BH⁵⁺ at a bond length of 0.4: a two-sided bound from Temple's inequality, and the terms that raise the lower bound

An electron moves around two fixed nuclei on the z axis: A, of charge 5, at z = −0.2, and B, of charge 1, at z = 0.2. The boron nucleus is A, not B. The electron's distances are a from A and b from B. E is the ground-state energy. In atomic units, without the constant Coulomb energy between A and B,
  H = −∇²/2 + V, with V = −5/a − 1/b.
The task is to bound E from both sides, without a basis set. Proved bounds are rounded outwards at each step, starting from unrounded values. The window and the final percentages come from the printed energies, and a number after “at most” is rounded up.

The configurations are |a − b| ≤ 0.4 ≤ a + b. Let c = (a² + b² − 0.16)/(2ab), the cosine of the angle between the directions to A and B. The lowest state is unique and has no nodes, so it is a function of a and b. With Δ = ∇²,
  |∇a|² = 1, |∇b|² = 1, ∇a·∇b = c, Δa = 2/a, Δb = 2/b.

Let E₁ be the next level among states of this form, or the start of their continuum if there is none. On these states (H − E)(H − E₁) ≥ 0, as no level lies between. For a trial state with mean ⟨H⟩ < E₁ and variance σ² = ⟨H²⟩ − ⟨H⟩², that gives
  ⟨H⟩ − σ²/(E₁ − ⟨H⟩) ≤ E ≤ ⟨H⟩ (Temple's inequality).
E₁ may be replaced by a proved lower bound that is still above ⟨H⟩, but not by a variational estimate, which is too high. So first bound E₁ from below.

Give the nuclei shares κ₁ and κ₂ of the kinetic energy, with κ₁ + κ₂ = 1. The two parts are hydrogen-like, with levels −25/(2κ₁n²) and −1/(2κ₂n²) for n ≥ 1. At the best split, these add up to −(5/n₁ + 1/n₂)²/2. By Weyl's inequality, n₁ = n₂ = 1 bounds the lowest level, and n₁ = 2, n₂ = 1 the second. This proves E₁ ≥ −6.125.

That argument ignores how much the two nuclei's lowest orbitals overlap. The Birman–Schwinger principle uses it. Let T = (k² − ∇²)/2. The eigenvalues of T⁻¹(1/a) are 1/(kn) for n ≥ 1, and the largest belongs to the Sturmian exp(−ka). So in the inner product ⟨f|T|g⟩,
  kT⁻¹(5/a + 1/b) ≤ 3 + (5Π₁ + Π₂)/2,
where Π₁ and Π₂ project on the two nuclei's Sturmians. Their overlap is O = (1 + w) exp(−w), with w = 0.4k, so the second largest eigenvalue of 5Π₁ + Π₂ is Λ = 3 − √(4 + 5O²). At most one level lies below −k²/2 if 3 + Λ/2 ≤ k. Iterate, working from unrounded values and rounding k up:
  k | O | Λ | 3 + Λ/2
  3.5 | 0.5918 | 0.6018 | 3.3009
  3.31 | 0.6183 | 0.5686 | 3.2843
  3.29 | 0.6212 | 0.5650 | 3.2825
The condition holds at k = 3.29, which proves E₁ ≥ −5.5.

The better of these is E₁ ≥ −5.5. Now take ψ = P exp(−S). For any function g,
  H(g exp(−S)) = (Wg + ∇S·∇g − Δg/2) exp(−S), with W = V + ΔS/2 − |∇S|²/2.
The variance is the mean square of Hψ/ψ − ⟨H⟩, the deviation of the local energy. Each round shows how much of it lies in a few regions, but chooses its term by scanning a fixed list of 20 terms for P and 3 for S, with S limited to three terms in all. A constant in a denominator is tried at two values, and the better is used. Terms are ranked by the lower bound that they give. The best term, one of the next four, the one with the lowest ⟨H⟩ and a few drawn at random are shortlisted and optimized more thoroughly, and the best of them is kept. A large variational calculation, which is no part of the proof, is done first to set the regions and the constants, to measure gains and to judge when to stop.
The tables below are only computed. Those of the shortlists use unrounded values, and leave out near-ties with the best. For each state that is kept, P is optimized again after S is rounded, and ⟨H⟩ and σ² are enclosed by quadrature with rigorous error bounds.

Start with S = 4.97a + 0.3b and P = 1. The local energy is
  W = −0.03/a − 0.7/b − 12.39545 − 1.491c,
so its mean and variance follow from those of its terms, which are shown rounded:
  term | mean | covariances with the terms so far
  1/a | 5.1007 | 25.59
  1/b | 2.4654 | 0.254, 2.108
  c | 0.43570 | −0.717, −0.3995, 0.2388
Then ⟨H⟩ ≈ −14.92388 and σ² ≤ 0.700. Temple's correction is at most 0.700/9.42 ≤ 0.0744, which proves −14.9983 ≤ E ≤ −14.9238.

Round 1. Of four regions, which may overlap, those with the most variance are:
  region | probability | share of σ² | mean deviation there
  a < 0.1 | 8% | 7% | 0.12
  b < 0.2 | 4% | 78% | −2.4
  c < −0.4 | 9% | 28% | 0.4
With S = αa + βb, some shortlisted terms for P have these values of ∇S·∇g − Δg/2:
  g = (a + b)³: −3(a + b)²/a − 3(a + b)²/b − 6(1 + c)(a + b) + 3α(1 + c)(a + b)² + 3β(1 + c)(a + b)²
  g = (a − b)²: −2(a − b)/a + 2(a − b)/b + 2(c − 1) + 2α(1 − c)(a − b) + 2β(a − b)(c − 1)
  g = (a − b)³: −3(a − b)²/a + 3(a − b)²/b + 6(a − b)(c − 1) + 3α(1 − c)(a − b)² + 3β(a − b)²(c − 1)
With all the parameters optimized again for each shortlisted term:
  term | its coefficient | ⟨H⟩ | σ² | lower bound
  (a − b)² in S | −0.38 | −14.93618 | 0.0935 | −14.9461
  (a + b)³ in P | no gain (meaning under about 1% of what is left to gain)
  (a − b)² in P | 0.40 | −14.93623 | 0.0871 | −14.9455
  (a − b)³ in P | −0.19 | −14.92831 | 0.614 | −14.9935
Keep (a − b)² in P. Rounded, S = 4.73a + 0.52b and P = 1 + 0.4(a − b)².
Then ⟨H⟩ ≈ −14.936314 and σ² ≤ 0.0863. Temple's correction is at most 0.0863/9.43 ≤ 0.00916, which proves −14.94548 ≤ E ≤ −14.93631.

Round 2. Of four regions, which may overlap, those with the most variance are:
  region | probability | share of σ² | mean deviation there
  a < 0.1 | 8% | 12% | −0.21
  b < 0.2 | 4% | 41% | 0.22
  c < −0.4 | 9% | 24% | 0.17
With S = αa + βb, some shortlisted terms for P have these values of ∇S·∇g − Δg/2:
  g = a: −1/a + α + βc
  g = b(a − b)²: −a²/b + 6a + 2b²/a − 9b − 2ac + 4bc + 2αab − 2αb² + βa² − 4βab + 3βb² + αa²c − 4αabc + 3αb²c + 2βabc − 2βb²c
  g = 1/(0.2 + a): 1/(a(0.2 + a)²) − α/(0.2 + a)² − βc/(0.2 + a)² − 1/(0.2 + a)³
With all the parameters optimized again for each shortlisted term:
  term | its coefficient | ⟨H⟩ | σ² | lower bound
  a in P | −0.51 | −14.936273 | 0.0497 | −14.94153
  b(a − b)² in P | −0.43 | −14.935820 | 0.0520 | −14.94133
  1/(0.2 + a) in P | −0.0053 | −14.937726 | 0.0544 | −14.94349
  (a − b)³ in P | 0.28 | −14.936845 | 0.0304 | −14.94007
  (a − b)⁴ in S | 0.23 | −14.936463 | 0.0759 | −14.94451
Keep (a − b)³ in P, although 1/(0.2 + a) in P gives a lower ⟨H⟩. Rounded, S = 4.77a + 0.48b and P = 1 + 0.48(a − b)² + 0.28(a − b)³.
Then ⟨H⟩ ≈ −14.937054 and σ² ≤ 0.0288. Temple's correction is at most 0.0288/9.43 ≤ 0.00306, which proves −14.94012 ≤ E ≤ −14.93705.

Round 3. Of four regions, which may overlap, those with the most variance are:
  region | probability | share of σ² | mean deviation there
  a < 0.1 | 8% | 15% | within ±0.005
  a > 0.6 | 6% | 25% | 0.33
  c < −0.4 | 9% | 13% | 0.08
With S = αa + βb, some shortlisted terms for P have these values of ∇S·∇g − Δg/2:
  g = a²: −3 + 2αa + 2βac
  g = ab: −a/b − b/a − c + αb + βa + αac + βbc
  g = 1/(1 + b)²: 2/(b(1 + b)³) − 2β/(1 + b)³ − 2αc/(1 + b)³ − 3/(1 + b)⁴
  g = 1/(2 + a + b): 1/(a(2 + a + b)²) + 1/(b(2 + a + b)²) − α(1 + c)/(2 + a + b)² − β(1 + c)/(2 + a + b)² − 2(1 + c)/(2 + a + b)³
With all the parameters optimized again for each shortlisted term:
  term | its coefficient | ⟨H⟩ | σ² | lower bound
  (a − b)²/(a + b) in P | −0.021 | −14.937279 | 0.0241 | −14.93983
  a² in P | −0.12 | −14.937790 | 0.0143 | −14.93931
  (a − b)² in S | −0.41 | −14.936820 | 0.0281 | −14.93980
  ab in P | −0.16 | −14.938074 | 0.00960 | −14.93909
  1/(1 + b)² in P | −0.089 | −14.937366 | 0.0219 | −14.93968
  1/(2 + a + b) in P | −0.60 | −14.938329 | 0.00537 | −14.93890
Keep 1/(2 + a + b) in P. Rounded, S = 4.89a + 0.6b and P = 1 + 0.36(a − b)² + 0.21(a − b)³ − 0.6/(2 + a + b).
Then ⟨H⟩ ≈ −14.9383424 and σ² ≤ 0.00535. Temple's correction is at most 0.00535/9.43 ≤ 5.68×10⁻⁴, which proves −14.938911 ≤ E ≤ −14.938342.

Round 4. Of four regions, which may overlap, those with the most variance are:
  region | probability | share of σ² | mean deviation there
  a < 0.1 | 8% | 18% | 0.02
  b < 0.2 | 4% | 49% | 0.08
  c < −0.4 | 9% | 32% | −0.01
With S = αa + βb, some shortlisted terms for P have these values of ∇S·∇g − Δg/2:
  g = (a − b)⁴: −4(a − b)³/a + 4(a − b)³/b + 12(a − b)²(c − 1) + 4α(1 − c)(a − b)³ + 4β(a − b)³(c − 1)
  g = 1/(0.2 + b)²: 2/(b(0.2 + b)³) − 2β/(0.2 + b)³ − 2αc/(0.2 + b)³ − 3/(0.2 + b)⁴
With all the parameters optimized again for each shortlisted term:
  term | its coefficient | ⟨H⟩ | σ² | lower bound
  (a − b)⁴ in P | 0.17 | −14.9383564 | 0.00102 | −14.938465
  (a − b)⁴ in S | −0.21 | −14.9383588 | 9.18×10⁻⁴ | −14.938456
  (a − b)² in S | −0.37 | −14.9383589 | 0.00239 | −14.938612
  1/(0.2 + b)² in P | 0.00027 | −14.9383365 | 0.00456 | −14.938819
Keep (a − b)⁴ in S, although (a − b)² in S gives a lower ⟨H⟩. Rounded, S = 4.9a + 0.594b − 0.2(a − b)⁴ and P = 1 + 0.336(a − b)² + 0.254(a − b)³ − 0.606/(2 + a + b).
Then ⟨H⟩ ≈ −14.93836037 and σ² ≤ 9.13×10⁻⁴. Temple's correction is at most 9.13×10⁻⁴/9.43 ≤ 9.69×10⁻⁵, which proves −14.9384573 ≤ E ≤ −14.9383603.

Round 5. Of four regions, which may overlap, those with the most variance are:
  region | probability | share of σ² | mean deviation there
  a < 0.1 | 8% | 16% | −0.015
  b < 0.2 | 4% | 19% | −0.002
  c < −0.4 | 9% | 18% | −0.008
With S = αa + βb + γ(a − b)⁴, some shortlisted terms for P have these values of ∇S·∇g − Δg/2:
  g = b: −1/b + β + 4γ(a − b)³(c − 1) + αc
With all the parameters optimized again for each shortlisted term:
  term | its coefficient | ⟨H⟩ | σ² | lower bound
  a(a − b)² in P | 0.066 | −14.93836861 | 4.80×10⁻⁴ | −14.9384195
  b in P | −0.14 | −14.93835857 | 6.41×10⁻⁴ | −14.9384265
  (a − b)/(a + b) in P | 0.0021 | −14.93836692 | 6.53×10⁻⁴ | −14.9384361
  (a − b)²/(a + b) in P | −0.0074 | −14.93837667 | 3.49×10⁻⁴ | −14.9384137
Keep (a − b)²/(a + b) in P. Rounded, S = 4.895a + 0.586b − 0.22(a − b)⁴ and P = 1 + 0.358(a − b)² + 0.263(a − b)³ − 0.568/(2 + a + b) − 0.0074(a − b)²/(a + b).
Then ⟨H⟩ ≈ −14.93837739 and σ² ≤ 3.45×10⁻⁴. Temple's correction is at most 3.45×10⁻⁴/9.43 ≤ 3.66×10⁻⁵, which proves −14.9384140 ≤ E ≤ −14.9383773.
Only five rounds were planned, so stop here.

The window is 3.7×10⁻⁵ wide, at most 2.5×10⁻⁶ of the binding energy below the continuum at 0. The large variational calculation gives E ≈ −14.9383842 and E₁ ≤ −4.7 (computed). So 81% of the window lies below E, and a better bound on E₁ could cut Temple's correction by at most 8%.